Sum-rule bounds on the polarizability of CuBr

CuBr has a bond of 2.23 Å, with z pointing from Cu to Br. Ĥ is the Coulomb Hamiltonian of 6 electrons (58 more are frozen) in 6 orbitals: 14σ² 7π⁴ of Hartree–Fock (RHF) in def2-TZVPD, and the 3 virtual combinations spanning their coupled response to an electric field along x. Its rounded integrals define a finite-basis problem, not the continuum one. Energies are in Eh, with totals counted from E(RHF) = −4211.409 Eh. The Fock levels are 14σ −0.390 (81% on Br), 7π −0.362 (98% on Br), v₁ 0.150, v₂ 0.152 and v₃ 0.258. Percentages are uncertified weights of orbitals on atoms and, below, of vectors in excitations i → a of the RHF determinant (only the largest are listed).

ψ is the lowest of 52 ¹A₁ states (in C₂v). An excited state n, at ω above it, has strength s = |⟨n|X|ψ⟩|², where X sums the electrons' coordinates. Bound α_xx = 2Σs/ω in atomic units, from the sums m_k = Σsωᵏ, which are expectation values in ψ, and a sharp floor under ω. Bounds are rounded outwards. Widths are taken from the printed bounds; other table entries, intermediate steps and diagnostics use unrounded values.

X takes ψ into 43 excited ¹B₁ states, as 45% 7π → v₂, 29% 14σ → v₁ and 25% 7π → v₃. The lowest (88% 7π → v₂) has ω ≥ Δ = 0.299. Both ψ and Δ come from an untimed diagonalization, and are then verified. The sums are m₀ = 6.01399, m₁ = 2.28798, m₂ = 0.891918 and m₃ = 0.358858. Putting every ω at Δ gives Unsöld's α_xx ≤ 2m₀/Δ = 12.028/0.299 ≈ 40.3. The mean is a₁ = m₁/m₀ = 0.38044, so by convexity α_xx ≥ 12.028/0.38044 ≈ 31.61. With the variance b₁² = m₂/m₀ − a₁² ≈ 0.00357, the worst case is a 2×2 matrix with elements a₁, b₁ and a* that has one level at Δ. That needs a* = 0.299 + 0.00357/(0.38044 − 0.299) ≈ 0.3428, so α_xx ≤ 12.028/(0.38044 − 0.00357/0.3428) ≈ 32.51. From m₃ the true element is a₂ ≈ 0.5293, and 12.028/(0.38044 − 0.00357/0.5293) ≈ 32.18 is a lower bound again. In general the sums through m_2k fix k Lanczos steps, and α_xx = 2m₀/(a₁ − b₁²/(a₂ − b₂²/…)). As the derivatives of 1/ω alternate in sign, this is too low when cut off after a_k (Gauss), and too high when closed by the a* that puts a pole at Δ (Radau):
k | a_k | b_k | a* | α_xx ≥ | ≤ | width/middle
1 | 0.3804 | 0.05975 | 0.3428 | 31.61 | 32.51 | 2.8%
2 | 0.5293 | 0.3133 | 0.8256 | 32.18 | 32.36 | 0.56%
3 | 1.087 | 0.3420 | 0.7470 | 32.306 | 32.332 | 0.080%
4 | 1.068 | 0.4006 | 0.7995 | 32.3231 | 32.3278 | 0.015%

The 4 steps take 0.2 ms. At k = 2, Gauss puts the rounded strengths 5.352 at 0.359 and 0.662 at 0.550, and Radau 1.711 at 0.299, 4.288 at 0.411 and 0.015 at 1.026. The uncertified spectrum's main lines are 1.02 at 0.299 (88% 7π → v₂), 1.54 at 0.337 (80% 14σ → v₁) and 3.42 at 0.421 (87% 7π → v₃). Radau's pole at Δ gives 35% of its bound, and the real level 21% of α_xx. The upper side has 18% of the unrounded slack. The oscillator strengths sum to 2m₁ = 4.58, against 6 active electrons.

For comparison, coupled Hartree–Fock with all electrons and all of def2-TZVPD gives α_xx = 35.1 (uncertified). At a frequency ν < 0.299, 2/ω becomes 1/(ω − ν) + 1/(ω + ν). At k = 4, the ν² coefficient of α_xx lies in [248.74, 249.48], and α_xx(ν) in:
ν | k = 1 | k = 2 | k = 4
0.09 | [33.4, 34.8] | [34.24, 34.55] | [34.484, 34.498]
0.18 | [40.7, 44.6] | [42.4, 43.9] | [43.45, 43.59]
0.27 | [63.6, 107.3] | [71.5, 98.9] | [85.6, 94.3]

Changing Cu–Br from 2.23 Å, with new orbitals:
Cu–Br | Δ | m₀ | a₁ | b₁ | α_xx at k = 1 | at k = 4
2.50 Å | 0.290 | 6.073 | 0.3705 | 0.0615 | [32.7, 33.9] | [33.5872, 33.5937]
2.70 Å | 0.282 | 6.086 | 0.3600 | 0.0636 | [33.8, 35.0] | [34.7344, 34.7423]

So α_xx rises at each step from 2.23 Å to 2.70 Å.